Partition function of an Ising spin glass on a 2×6 square grid

Spins σ = ±1 on sites a to l have H = −ΣJσσ′ over 16 bonds.
J = 1: bc, cd, dj, ef, gh, kl
J = −1: ab, ag, bh, ci, fl
J = 3: ek, hi, ij
J = −3: de, jk
Bound ln Z at kT = 3.

Bounds are rounded outwards (lower ones down, upper ones up), and the gaps between them come from the printed numbers.

As a trial state, keep only the tree ag, bc, bh, de, ek, fl, gh, hi, ij, jk, kl. Correlations multiply along it, with t₁ = tanh(1/3) = 0.3215 and t₃ = tanh(1) = 0.7616, so the other bonds' J⟨σσ⟩ are: ab via gh, −t₁³; cd via bhijke, −t₁²t₃⁵; ci via bh, t₁²t₃; dj via ek, t₃³; ef via kl, −t₁²t₃. Gibbs–Bogoliubov adds (−t₁³ + t₃³ − t₁²t₃⁵)/T to 12 ln 2 + 6 ln cosh(1/3) + 5 ln cosh(1), so ln Z ≥ 10.941. Retuning the tree's correlations gives 10.969, with de moving most, to −0.84.

If a random tree contains each bond with probability ρ, then H is the mean of tree models with couplings J/ρ, and convexity bounds ln Z from above. With the two trees
ab, bh, ci, de, ef, ek, fl, gh, hi, ij, jk
ab, ag, bc, cd, dj, ek, fl, hi, ij, jk, kl
equally likely, ln Z ≤ 12 ln 2 + 2 ln cosh(1/3) + (9/2) ln cosh(2/3) + (1/2) ln cosh(2) + 4 ln cosh(1) ≤ 11.759. Weighting all spanning trees by Π|J| makes ρ = |J| times the effective resistance: it runs from about 0.39 on dj to about 0.88 on hi. The unrounded values give 11.788.

Any n sites can hold Σρ ≤ n − 1, and within that limit the best ρ evens out |J|/ρ. Taking the densest part each time, and then contracting it, gives the bonds among d, e, j, k, with Σ|J| = 10 for three tree bonds; then hi, ij, with Σ|J| = 6 for two tree bonds; then bc, bh, cd, ci, with Σ|J| = 4 for two tree bonds; then the rest, with Σ|J| = 6 for four tree bonds. So ln Z ≤ 12 ln 2 + 3 ln cosh(10/9) + 2 ln cosh(1) + 2 ln cosh(2/3) + 4 ln cosh(1/2) ≤ 11.644, whatever the signs.

Splitting Z by the relative signs of some spins merges them into one, which feels the sum of their fields. Each line bounds one branch's ln Z with its own best ρ, after any constant ΣJσσ′/T among the merged spins.
c = j: field b + 2d + 2i − 3k; 11 ln 2 + 3 ln cosh(11/9) + ln cosh(1) + 2 ln cosh(2/3) + 4 ln cosh(1/2) ≤ 10.791
c = −j: field b − 4i + 3k; 11 ln 2 + ln cosh(4/3) + 4 ln cosh(1) + ln cosh(2/3) + 4 ln cosh(1/2) ≤ 10.756
c = j = h: field 2d + g + 5i − 3k; 10 ln 2 + ln cosh(5/3) + 3 ln cosh(11/9) + 2 ln cosh(1/2) + 3 ln cosh(1/3) ≤ 10.181
c = j = −h: field 2b + 2d − g − i − 3k; 10 ln 2 + 3 ln cosh(11/9) + ln cosh(2/3) + 4 ln cosh(1/2) + ln cosh(1/3) ≤ 9.511
c = −j = h: field g − i + 3k; 10 ln 2 + 3 ln cosh(1) + 2 ln cosh(1/2) + 4 ln cosh(1/3) ≤ 8.692
c = −j = −h: field 2b − g − 7i + 3k; 10 ln 2 + ln cosh(7/3) + 3 ln cosh(1) + ln cosh(2/3) + 4 ln cosh(1/2) ≤ 10.571
The table sums Z over these branches and those of further splits, giving each its own retuned tree for the lower bound. The spins are picked greedily for the upper bound, in an untimed search. Gaps are relative to ln Z − 12 ln 2, which by enumeration is 2.821.
spins merged | ln Z ≥ | ln Z ≤ | gap | time
cj | 11.006 | 11.467 | 16% | 0.07 s
cjh | 11.042 | 11.349 | 11% | 0.1 s
cjha | 11.073 | 11.290 | 7.7% | 0.3 s
cjhae | 11.099 | 11.232 | 4.7% | 0.2 s
cjhael | 11.139 | 11.140 | 0.035% | 0.1 s

Of five rings of 4 bonds, abhg, cdji and eflk are frustrated. Enumeration gives the levels −20 (×24), −18 (×24), −16 (×56), −14 (×100), … and ln Z = 11.139. Bethe's choice ρ = 1 gives 11.087, which the bounds already show to be too low. At other temperatures, without branching, ln Z is bounded as follows.
T | tree ≥ | exact | reweighted ≤
12 | 8.49 | 8.51 | 8.56
6 | 9.01 | 9.08 | 9.24
3/2 | 16.58 | 16.94 | 18.74
3/4 | 29.18 | 29.92 | 35.45